A four-state model of the dipole moment μ_z of H₂GeS, bounded by hand

H₂GeS is planar (yz), with Ge–S in that order along the twofold axis z. It has Ge–H = 1.55 Å, Ge–S = 2.04 Å and ∠HGeS = 124°. Take the Coulomb Hamiltonian Ĥ of 8 electrons (42 more are frozen) in 7 orbitals: 5b₂² 13a₁² 5b₁² 6b₂² of Hartree–Fock (RHF) in cc-pVDZ, and the span of their 3 most occupied MP2 natural virtuals. A is the dipole moment μ_z, Σqz over all charges q, about the centre of nuclear charge (in D).

Keep only the RHF determinant Φ and the normalized parts 5b₁² → 6b₁² of ĤΦ, 5b₁ → 6b₁ of AΦ and 13a₁ 5b₁ → 6b₁ 14a₁ of ĤΦ. In that order, rounding defines a finite model. With rows separated by semicolons, the energy above Φ's, in 0.01 Eh, is
H = [0, 9, 0, 12; 9, 55, 5, 11; 0, 5, 34, 2; 12, 11, 2, 92],
and A = −3.783 + 0.1B, with
B = [0, 0, 55, 0; 0, 51, 55, 0; 55, 55, 25, 57; 0, 0, 57, 29].
Enclose ⟨B⟩ in the lowest eigenvector ψ of H, whose eigenvalue is E₀. Bounds are rounded outwards.

The bounds on s² and 2sΔ, and the second proof's energy U, are rounded up before they are used. Widths and the percentage come from the printed numbers.

Without its first row and column, H has Gershgorin discs that start at 55 − 5 − 11 = 39, 34 − 5 − 2 = 27 and 92 − 11 − 2 = 79. By interlacing, its second eigenvalue is at least β = 27. The discs of B give −142 ≤ B ≤ 192. A trial vector with mean energy U and variance σ² is within an angle of ψ whose sine s obeys s² ≤ σ²/(σ² + (β − U)²). If B has mean b and variance Δ² in it, splitting ψ along and across it gives b − 2sΔ − s²(b + 142) ≤ ⟨B⟩ ≤ b + 2sΔ + s²(192 − b).

Φ itself has U = b = 0, σ² = 9² + 12² = 225 and Δ² = 55² = 3025. So s² ≤ 225/(225 + 27²) ≈ 0.236, 2sΔ ≤ 53.5, and ⟨B⟩ lies in [−88, 99].

First-order perturbation theory gives (1, −9/55, 0/34, −12/92), and 20 times that rounds to v = (20, −3, 0, −3). Then v·v = 418, Hv = (−63, −18, −21, −69) and Bv = (0, −153, 764, −87), so U = −999/418 ≈ −2.3900, σ² = 9495/418 − U² ≈ 17.003, b = 720/418 ≈ 1.722 and Δ² = 614674/418 − b² ≈ 1468. So s² ≤ 17.003/(17.003 + 29.39²) ≈ 0.0194, 2sΔ ≤ 10.7, and ⟨B⟩ lies in [−12, 17].

Correcting each entry but the first by its residual over H_ii − U gives (20, −3 + 25.2/57.4, 21/36.4, −3 + 76.2/94.4), and 5 times that rounds to v = (100, −13, 3, −11). Then v·v = 10299, Hv = (−249, 79, 15, 51) and Bv = (165, −498, 4233, −148), so U = −26443/10299 ≈ −2.567531, σ² = 71068/10299 − U² ≈ 0.30826, b = 37301/10299 ≈ 3.622 and Δ² = 18215422/10299 − b² ≈ 1756. So s² ≤ 0.30826/(0.30826 + 29.568²) ≈ 0.000353, 2sΔ ≤ 1.58, and ⟨B⟩ lies in [1.9, 5.3].

A second proof needs no gap. If H + λB − L is positive, its mean in ψ gives λ⟨B⟩ ≥ L − E₀ ≥ L − U, with U = −2.5675 from the last v. Each L is just under the lowest eigenvalue of H + λB, found numerically, at the best of 12 round λ of each sign. For λ = 0.01 and L = −2.5443 that matrix is [2.5443, 9, 0.55, 12; 9, 58.0543, 5.55, 11; 0.55, 5.55, 36.7943, 2.57; 12, 11, 2.57, 94.8343]. Eliminating from the last row up, exactly but shown rounded, leaves [1.02586, 7.6081, 0.2248; 7.6081, 56.77839, 5.2519; 0.2248, 5.2519, 36.72465], then [1.02449, 7.57595; 7.57595, 56.02733], and finally 1.02449 − 7.57595²/56.02733 ≈ 7×10⁻⁵. All pivots are positive, so ⟨B⟩ ≥ (−2.5443 + 2.5675)/0.01 = 2.32.

For λ = −0.01 and L = −2.6098 that matrix is [2.6098, 9, −0.55, 12; 9, 57.0998, 4.45, 11; −0.55, 4.45, 36.3598, 1.43; 12, 11, 1.43, 94.3198]. Eliminating from the last row up, exactly but shown rounded, leaves [1.08308, 7.60051, −0.73193; 7.60051, 55.81693, 4.28323; −0.73193, 4.28323, 36.33812], then [1.06834, 7.68678; 7.68678, 55.31206], and finally 1.06834 − 7.68678²/55.31206 ≈ 0.0001. All pivots are positive, so ⟨B⟩ ≤ (−2.6098 + 2.5675)/(−0.01) = 4.23.

The second proof's interval is 1.8 times narrower than the first proof's best. Together they put ⟨B⟩ in [2.32, 4.23], and this model's ⟨A⟩ in [−3.551, −3.36] D. Diagonalization (uncertified) gives E₀ = −2.5722, a second eigenvalue of 33.0 against β = 27, and ⟨B⟩ = 3.274, of whose size the width is 58%. With all ¹A₁ states of these orbitals, ⟨A⟩ would be −3.47; the bounds cover neither the truncation nor the rounding.